Closed-form bounds for a benzenoid C₃₄H₂₀ hydrocarbon of eight rings in the Hubbard model

The molecule is C₃₄H₂₀, with the SMILES c1ccc2cc3cc4c(ccc5c6c7ccccc7ccc6c6ccccc6c45)cc3cc2c1. Its 34 carbons, numbered in that order, have one π orbital each, and the 41 bonds are 1–2–…–29, 30–31–32–33–34, 1–34, 4–33, 6–31, 8–29, 9–30, 12–29, 13–22, 14–19 and 23–28. The Hamiltonian is H = −t Σ hᵢⱼ + U Σ nᵢ↑nᵢ↓, where hᵢⱼ = Σσ (c†ᵢσ cⱼσ + h.c.) hops along a bond. Here t = 1 and U = 1, so energies are in units of t.

We bracket E₀, the lowest energy of this finite lattice model with 34 π electrons, from the bond graph and its spectrum. Working figures are rounded, while bounds come from interval arithmetic.

Bounds are rounded outwards (lower ones down, upper ones up), and working figures to the nearest. Gaps and percentages come from the printed bounds.

The graph is bipartite, with the 17 atoms 1, 3, 5, 7, 9, 11, 13, 15, 17, 19, 21, 23, 25, 27, 29, 31 and 33 on one sublattice and 17 on the other, so by Lieb's theorem the ground state has spin 0. Its adjacency matrix A has no zero eigenvalues, and the eigenvalues are ±x, where y = x² solves y¹⁷ − 41y¹⁶ + 758y¹⁵ − … − 1444 = 0. So x = 2.61415, 2.42850, 2.23141, 2.10077, 1.83005, 1.69095, 1.51018, 1.44934, 1.30797, 1.26346, 1.17920, 1 (twice), 0.83788, 0.69481, 0.56298 and 0.29517. Dropping the repulsion gives E₀ ≥ −2Σx ≥ −47.994.

At half filling the repulsion equals 0.5Σ(nᵢ − 1)². Shared equally among each atom's bonds, it leaves 41 dimers, whose lowest states are singlets at w/2 − √(w²/4 + 4), with w the mean of 1/degree over the two ends.

degrees | bonds | w | energy ≥
2 and 2 | 11 | 1/2 | −1.7656
2 and 3 | 18 | 5/12 | −1.8025
3 and 3 | 12 | 1/3 | −1.8403

These add up to −73.9502, worse than dropping the repulsion. Give each atom all of its repulsion and half of each hop. Its d neighbours act as one orbital with hopping √d/2, so that star's lowest energy is 0.25 − √(0.0625 + d). With 20 of degree 2 and 14 of degree 3, E₀ ≥ −20×1.1862 − 14×1.5000 = −44.7240.

Langer and Mattis's bound splits H − 8.5 by spin, into two copies of Tσ + 0.25Σsᵢ(nᵢσ − ½), where Tσ is one spin's hopping and sᵢ = 2nᵢ,−σ − 1 = ±1 is conserved. With s the diagonal matrix of those signs, each is at least −½tr√(A² + 0.0625 − 0.25(As + sA)). Changing sign on one sublattice reverses only the last term, so by concavity it can be dropped:
E₀ ≥ 8.5 − tr√(A² + 0.0625) ≈ 8.5 − 2(2.6261 + 2.4413 + 2.2454 + 2.1156 + 1.8470 + 1.7093 + 1.5307 + 1.4707 + 1.3316 + 1.2880 + 1.2054 + 2×1.0308 + 0.8744 + 0.7384 + 0.6160 + 0.3868) = −40.4766, and the certified bound is E₀ ≥ −40.477.

From above, the free determinant has double occupancy 1/4 on each atom, so E₀ ≤ 8.5 − 2Σx ≤ −39.493.

The free determinant Φ can also be mixed with Σ(nᵢ↑ − ½)(nᵢ↓ − ½)Φ. Φ's bond orders pᵢⱼ = (sign A)ᵢⱼ run from 0.454 on 22–23 to 0.765 on 10–11. Before rounding, they have Σp⁴ = 5.6368 over all pairs and Σp³ = 8.7654 over bonds. By Wick's theorem the new state has norm² v = (34 + 2×5.6368)/16 = 2.8296, and lies (47.9936 + 2×8.7654)/(4v) = 5.7892 above Φ. This two-state mixture has about −39.4936 + 2.8946 − √(2.8946² + v), and gives E₀ ≤ −39.946.

With the two-state mixture, −40.477 ≤ E₀ ≤ −39.946, a gap of 1.3% of that state's binding energy from separate atoms. Redoing the closed-form constructions at other U gives:

U | E₀ ≥ | ≤ free determinant | ≤ two-state mixture | gap to the best of these
0.25 | −45.933 | −45.868 | −45.899 | 0.074%
0.5 | −43.997 | −43.743 | −43.863 | 0.31%
2 | −34.626 | −30.993 | −32.537 | 6.4%
3 | −30.014 | −22.493 | −25.416 | 18%
4 | −26.329 | −13.993 | −18.423 | 43%